The vertical singlet–triplet gap of 2-aminothiazole, by partitioning

2-Aminothiazole, C₃H₄N₂S, has the SMILES Nc1nccs1, whose order numbers its heavy atoms. It is held planar, with these (y, z) in Å: N1 (0.10, 2.07), C2 (0.07, 0.70), N3 (−1.05, 0.02), C4 (−0.77, −1.33), C5 (0.55, −1.67), S6 (1.50, −0.25), H on N1 (−0.78, 2.56), H on N1 (0.96, 2.59). The other hydrogens lie on the outer bisectors, with C–H = 1.09 Å. Ĥ is the Coulomb Hamiltonian of 8 π electrons (44 more are frozen) in 6 orbitals: π₁² π₂² π₃² π₄² of Hartree–Fock (RHF) in cc-pVDZ, and the 2 virtual π combinations closest to the STO-3G space. Its rounded integrals define a finite-basis problem, not the continuum one. Energies are in mEh, with totals counted from E(RHF) = −622.361 Eh. The Fock levels are π₁ −580 (31% on C2), π₂ −462 (53% on N1), π₃ −381 (53% on S6), π₄ −297 (33% on C5), π₅ 242 (38% on C2) and π₆ 346 (37% on C4). Percentages are uncertified weights of orbitals on atoms and, below, of vectors in excitations i → a of the RHF determinant (only the largest are listed). The active orbitals are then relaxed to minimize the mean energy of the two states below (CASSCF), and keep their names.

Bound G = E(triplet) − E(singlet) between the lowest states of each spin in these orbitals (labels in Cs), from growing sets of perturbatively selected configurations. Bounds are rounded outwards. Widths are taken from the printed bounds; other table entries, intermediate steps and diagnostics use unrounded values.

As an exception, the bounds on G come from the printed bounds on the two energies. The Ritz bound U is rounded up.

Each set starts from the heaviest configuration in its spin's lowest state, as found by an untimed diagonalization. The kept configurations give a Ritz bound U, with residual r. Replacing Ĥ's block among the others by anything smaller gives a lower bound, as a small Schur complement. Two choices are a flat floor q, and a scaled diagonal U + κ(D − U), with D each configuration's mean energy. The best q and κ are found from that whole block, and proved by Cholesky factorizations. For small r, the scaled bound is usually about U − e₂/κ, where e₂ = Σr²/(D − U) is the second-order correction.

The singlet (105 ¹A′ states) starts from RHF's occupations. Its largest second-order terms are 7.08 (π₄² → π₅²), 5.66 (π₃ π₄ → π₅ π₆) and 5.08 (π₄² → π₆²). With a residual norm of 191.99 and q = 225, the flat bound is 113.84 − √(111.16² + 191.99²) ≈ −108.1.
kept | ms | U | ‖r‖ | q | flat bound | e₂ | κ | scaled bound | state that limits κ
1 | 4 | 2.7 | 192 | 225 | −108.1 | 44.2 | 0.39 | −85.5 | 18% π₄ → π₆
4 | 4 | −10.2 | 173 | 235 | −101.1 | 31.6 | 0.47 | −70.1 | 17% π₃ → π₅
8 | 3 | −20.1 | 153 | 240 | −96.9 | 23.8 | 0.52 | −64.6 | 14% π₄ → π₆
15 | 3 | −33.8 | 109 | 278 | −71.1 | 11.3 | 0.56 | −54.1 | 26% π₃ → π₅
28 | 3 | −41.9 | 71.5 | 291 | −59.4 | 4.27 | 0.63 | −49.3 | 47% π₃ → π₅
47 | 4 | −46.1 | 36.3 | 389 | −49.6 | 0.824 | 0.71 | −47.4 | 12% π₂² π₄ → π₅² π₆
With 28 kept, the scaled bound is 2.2 under the uncertified −47.073, and the flat one 12. Plain U − e₂ is no bound: with 1 kept it gives −41.5, above that −47.073.

The triplet (105 ³A′ states) starts from π₄ → π₅. Its largest second-order terms are 9.43 (π₂ → π₆), 8.93 (π₄ → π₆) and 4.94 (π₁ → π₆). With a residual norm of 177.81 and q = 173, the flat bound is 171.66 − √(1.34² + 177.81²) ≈ −6.2.
kept | ms | U | ‖r‖ | q | flat bound | e₂ | κ | scaled bound | state that limits κ
1 | 2 | 170.4 | 178 | 173 | −6.2 | 64.8 | 0.01 | −4.2 | 47% π₄ → π₆
3 | 3 | 149.2 | 162 | 221 | 19.1 | 40.9 | 0.32 | 64.2 | 46% π₃ → π₅
9 | 3 | 130.8 | 148 | 231 | 21.8 | 24.2 | 0.45 | 81.6 | 62% π₃ → π₅
15 | 3 | 121.0 | 125 | 231 | 32.3 | 17.1 | 0.48 | 86.2 | 68% π₃ → π₅
29 | 3 | 110.6 | 91.3 | 240 | 50.4 | 8.63 | 0.55 | 93.7 | 68% π₃ → π₅
49 | 3 | 103.9 | 56.1 | 249 | 77.7 | 2.85 | 0.63 | 99.1 | 57% π₃ → π₅
With 29 kept, the scaled bound is 6.9 under the uncertified 100.608, and the flat one 50. Plain U − e₂ is no bound: with 1 kept it gives 105.6, above that 100.608. Ignoring the signs outside the kept 29, as Gershgorin's discs do, would cut κ from 0.55 to −0.16.

Row by row, with the better lower bound, G lies in [−6.9, 255.9], [74.4, 219.3], [101.7, 195.4], [120.0, 175.1], [135.6, 159.9] and [145.2, 151.3]. The last is [3.95, 4.12] eV, with a width of 4.1% of the uncertified |G| = 147.7 mEh. In this space the singlet is lower, as row 2 is the first to show.

Varying N1–C2 (moving its two sides rigidly), with new orbitals and about 45% kept:
N1–C2 | singlet | energy | triplet | energy | G
1.20 Å | ¹A′, 93% RHF's occupations | [−14.9, −13.8] | ³A′, 82% π₄ → π₅ | [133.7, 137.4] | [147.5, 152.3]
1.37 Å | ¹A′, 93% RHF's occupations | [−47.4, −46.1] | ³A′, 80% π₄ → π₅ | [99.1, 103.9] | [145.2, 151.3]
1.50 Å | ¹A′, 92% RHF's occupations | [−33.9, −32.4] | ³A′, 78% π₄ → π₅ | [112.5, 117.6] | [144.9, 151.5]
1.60 Å | ¹A′, 92% RHF's occupations | [−13.3, −11.8] | ³A′, 76% π₄ → π₅ | [133.0, 138.5] | [144.8, 151.8]